Quantum Max Cut on a graph with 7 vertices and 10 edges

On 7 qubits, hᵢⱼ = (1 − SWAPᵢⱼ)/2 projects on a singlet. Bound the top eigenvalue λ of Σ hᵢⱼ over the 10 edges 1–2, 1–6, 2–3, 2–6, 2–7, 3–4, 4–5, 4–6, 5–6, 6–7.

Bounds are rounded outwards (lower ones down, upper ones up). Percentages come from the printed bounds, and the share of λ that the matching achieves is rounded down.

Any state's score bounds λ from below. A maximum cut, {1,3,5,7} | {2,4,6}, misses 2–6, 4–6, and scores 8/2 as a product state. Singlets on the matching 2–7, 3–4, 5–6 leave 1/4 on the other edges, and score 3 + 7/4 = 4.75.

From above, a star of d edges has Σh ≤ (d+1)/2, so the positive parts of 2⟨h⟩ − 1 form a fractional matching. Its dual, yᵢ + yⱼ ≥ 1 with y = 1 on {2,4,6} (0 elsewhere), gives λ ≤ (10 + 3)/2 = 6.5.

Squares of Hermitian operators are nonnegative, and expand by h² = h and {hᵢⱼ, hᵢₖ} = (hᵢⱼ + hᵢₖ − hⱼₖ)/2. Images are under (1 7).
  (2 − (h₁₂ + h₂₃ + h₂₇))² = 4 − 2(h₁₂ + h₂₃ + h₂₇) − 0.5(h₁₃ + h₁₇ + h₃₇), weight 80
  (4 − 2h₂₃ − 3h₃₄)² = 16 − 9h₂₃ − 12h₃₄ − 3h₂₄, weight 15
  (4 − 3h₃₄ − 2h₄₅ − h₄₆)² = 16 − 10.5h₃₄ − 8h₄₅ − 4.5h₄₆ − 3h₃₅ − 1.5h₃₆ − h₅₆, weight 11
  (9 − 5(h₁₆ + h₆₇) − (h₂₆ + h₄₆) − 2h₅₆)² = 81 − 42.5(h₁₆ + h₆₇) − 10.5(h₂₆ + h₄₆) − 20h₅₆ − 2.5(h₁₂ + h₁₄ + h₂₇ + h₄₇) − 5(h₁₅ + h₅₇) − 12.5h₁₇ − 0.5h₂₄ − (h₂₅ + h₄₅), weight 4
  (3 − 2(h₁₂ + h₁₆ + h₂₆))² = 9 − 6(h₁₂ + h₁₆ + h₂₆), weight 21, 2 images
  (3 − 2(h₄₅ + h₄₆ + h₅₆))² = 9 − 6(h₄₅ + h₄₆ + h₅₆), weight 34
The weighted sum is ≥ 0, with constant 80×4 + 15×16 + 11×16 + 4×81 + 2×21×9 + 34×9 = 1744. Dropping non-edges, each coefficient of −h should reach 296:
  1–2, 2–7: 80×2 + 4×2.5 + 21×6 = 296
  1–6, 6–7: 4×42.5 + 21×6 = 296
  2–3: 80×2 + 15×9 = 295, short by 1
  2–6: 4×10.5 + 2×21×6 = 294, short by 2
  3–4: 15×12 + 11×10.5 = 295.5, short by 0.5
  4–5: 11×8 + 4×1 + 34×6 = 296
  4–6: 11×4.5 + 4×10.5 + 34×6 = 295.5, short by 0.5
  5–6: 11×1 + 4×20 + 34×6 = 295, short by 1
Since h ≤ 1, λ ≤ (1744 + 5)/296 < 5.9088.

Diagonalization certifies 5.49738 ≤ λ ≤ 5.49739. Measured from the lower end, the stars are 18% off and these squares 7.5%. At level k of a hierarchy, a semidefinite program finds the best sum of squares of degree-k polynomials in Paulis or swaps:
  Pauli level 1 (16 moments): λ ≤ 7.2454, 32% off
  swap level 1 (81 moments): λ ≤ 5.5899, 1.7% off
  Pauli level 2 (81 moments): λ ≤ 5.5041, 0.12% off
  swap level 2 (141 moments, 0.5 s): λ ≤ 5.49739, <0.001% off

Uncertified ⟨h⟩ at swap level 1 (in brackets, the top eigenstate), for one edge of each symmetry class: 0.66 (0.67) on 1–2, 0.67 (0.70) on 1–6, 0.60 (0.56) on 2–3, 0.10 (0.05) on 2–6, 0.77 (0.76) on 3–4, 0.64 (0.69) on 4–5, 0.28 (0.18) on 4–6, 0.53 (0.53) on 5–6.

Total spin 7/2 scores 0. For each lower total spin S, the top eigenvalue, and its bound from swap level 1 with ⟨hS²⟩ = S(S+1)⟨h⟩ imposed:
  S = 5/2, irrep [6,1], dimension 7 − 1 = 6: 3.087; bound 3.088
  S = 3/2, irrep [5,2], dimension 21 − 7 = 14: 4.810; bound 4.834
  S = 1/2, irrep [4,3], dimension 35 − 21 = 14: 5.497; bound 5.560
Only S = 1/2 has a bound reaching λ.

By the printed squares alone, the matching achieves 4.75/5.9088 ≥ 80.3% of λ.